Certifying the spin gap of benzocyclobutadiene in the extended Hubbard model

The molecule is C₈H₆, with the SMILES C1=Cc2ccccc21. Its eight carbons, numbered in that order, have one π orbital each, and the nine bonds are 1–2–…–8, 1–8 and 3–8. The Hamiltonian is H = −t Σ hᵢⱼ + U Σ nᵢ↑nᵢ↓ + V Σ (nᵢ − 1)(nⱼ − 1), where hᵢⱼ = Σσ (c†ᵢσ cⱼσ + h.c.) hops along a bond. Here t = 1, U = 4 and V = 1.5 on the bonds, so energies are in units of t.

For eight π electrons in this finite lattice model, E(S) is the lowest energy with total spin S. Which spin lies lowest, and by how much?

Bounds are rounded outwards (lower ones down, upper ones up). Gaps and percentages come from the rounded numbers.

The Hückel levels are ±2.356, ±1.477, ±1.095 and ±0.262, so eight free electrons close a shell below a gap of 0.524. Atom by atom, the frontier orbitals are (0.48, 0.48, −0.36, −0.22, 0.30, 0.30, −0.22, −0.36) at −0.262 and (0.48, −0.48, −0.36, 0.22, 0.30, −0.30, −0.22, 0.36) at 0.262. Atoms 1, 3, 5 and 7 form one sublattice, against four in the other, so Ovchinnikov's rule suggests S = 0. The table has the first four of the five possible spins.

S | multiplets | free electrons | E(S) ≤ (numerical eigenvector)
0 | 1,764 | −10.38 | −6.308
1 | 2,352 | −9.86 | −5.837
2 | 720 | −7.67 | −4.464
3 | 63 | −4.71 | −2.673

The trial states suggest Δ = E(1) − E(0) ≈ 0.471, but a positive lower bound on Δ needs a lower bound on E(1) above −6.308. We minimize ⟨H⟩ over moments for which ⟨A†B⟩ is a positive semidefinite matrix, and verify the dual solution in interval arithmetic. The sector enters as ⟨A†Z⟩ = 0 for Z = Σnᵢ − 8 and the total Sᶻ − S and S⁺, which annihilate a multiplet's top state. Moments are averaged over particle–hole conjugation and the symmetry (1↔2, 3↔8, 4↔7, 5↔6). Rung 0 draws A and B from 1, cᵢσ, nᵢ, nᵢ↑nᵢ↓, cᵢ↑cᵢ↓ and the spins Sᵢ, and each later rung adds a family, all together with adjoints, spin-rotated images and i ↔ j.

rung | added | moments | seconds | E(0) ≥ | E(1) ≥ | Δ ≥ | Δ ≤
0 | – | 78 and 132 | 0.2 | −10.382 | −9.857 | −3.549 | 4.545
1 | nᵢ↓cᵢ↑ on the 8 atoms | 100 and 176 | 0.2 | −9.332 | −8.859 | −2.551 | 3.495
2 | c†c and cc on all 28 pairs (the D, Q and G conditions) | 388 and 938 | 4.3 | −6.573 | −6.056 | 0.252 | 0.736
3 | Sᶻᵢcⱼ↑ + S⁻ᵢcⱼ↓ on the 9 bonds | 454 and 1061 | 4.9 | −6.573 | −6.056 | 0.252 | 0.736
4 | nᵢcⱼ↑ on the 9 bonds | 568 and 1291 | 6.0 | −6.525 | −6.045 | 0.263 | 0.688
5 | c†ⱼ↓cᵢ↑cᵢ↓ on the 9 bonds | 730 and 1616 | 9.4 | −6.512 | −6.039 | 0.269 | 0.675
6 | Sᶻᵢcₖ↑ + S⁻ᵢcₖ↓ on the 10 pairs i, k two bonds apart | 956 and 2116 | 16 | −6.485 | −6.020 | 0.288 | 0.648

Rung 2 is the first to prove Δ > 0, and the last bracket is 76% as wide as the expected gap. For the other spins, rung 2 without the condition on S⁺ gives E(S) ≥ −4.535 for all S ≥ 2. So the ground state is a singlet, as the sublattice count suggested, and these bounds put every other spin at least 0.288 higher. Here the sectors are small enough for verified Cholesky factorizations of H − E. With the numerical eigenvectors they give −6.3082 ≤ E(0) ≤ −6.3081 and −5.8374 ≤ E(1) ≤ −5.8373, so 0.4707 ≤ Δ ≤ 0.4709. The differences of each rung's two lower bounds, 0.473, 0.517, 0.517, 0.480, 0.473 and 0.465 from rung 1 on, are only estimates. At rung 6, a rotation-invariant mixture with only ⟨S²⟩ ≥ 2 has 956 moments and gives E(1) ≥ −6.238, a loss of 0.218. Keeping Sᶻ = 1 but dropping the condition on S⁺ gives −6.021, a loss of 0.001.

Some uncertified moments at rung 6, beside the symmetry-averaged trial states', are:

moment | S = 0, optimum | S = 0, trial | S = 1, optimum | S = 1, trial
⟨Sᶻ₁⟩ | 0.000 | 0.000 | 0.264 | 0.280
⟨Sᶻ₃⟩ | 0.000 | 0.000 | 0.106 | 0.110
⟨Sᶻ₄⟩ | 0.000 | 0.000 | 0.044 | 0.033
⟨Sᶻ₅⟩ | 0.000 | 0.000 | 0.085 | 0.077
⟨h₁₂⟩ | 1.444 | 1.511 | 0.674 | 0.656
⟨h₁₈⟩ | 0.457 | 0.409 | 0.918 | 0.917
⟨h₃₄⟩ | 1.264 | 1.307 | 1.036 | 1.024
⟨h₃₈⟩ | 0.944 | 0.953 | 0.668 | 0.714
⟨h₄₅⟩ | 1.061 | 1.049 | 1.200 | 1.254
⟨h₅₆⟩ | 1.259 | 1.302 | 1.015 | 1.003
electrons per orbital at −1.095 | 1.849 | 1.857 | 1.830 | 1.843
electrons per orbital at −0.262 | 1.682 | 1.730 | 1.051 | 1.039
electrons per orbital at 0.262 | 0.318 | 0.270 | 0.949 | 0.961
electrons per orbital at 1.095 | 0.151 | 0.142 | 0.170 | 0.158

For other values of V the first rungs give these lower bounds on Δ.

V | E(0) ≤ | E(1) ≤ | difference | rung 1 | rung 2 | rung 3 | rung 4 | rung 5 | rung 6
0 | −4.920 | −4.567 | 0.353 | −0.341 | 0.104 | 0.140 | 0.154 | 0.171 | 0.205
0.5 | −5.295 | −4.922 | 0.373 | −0.869 | 0.147 | 0.164 | 0.185 | 0.202 | 0.230
1 | −5.739 | −5.336 | 0.403 | −1.585 | 0.182 | 0.187 | 0.209 | 0.224 | 0.248
2 | −7.400 | −6.484 | 0.916 | −3.517 | 0.592 | 0.592 | 0.597 | 0.601 | 0.617
4 | −21.760 | −14.114 | 7.646 | −1.010 | 6.544 | 6.544 | 6.552 | 6.561 | 6.576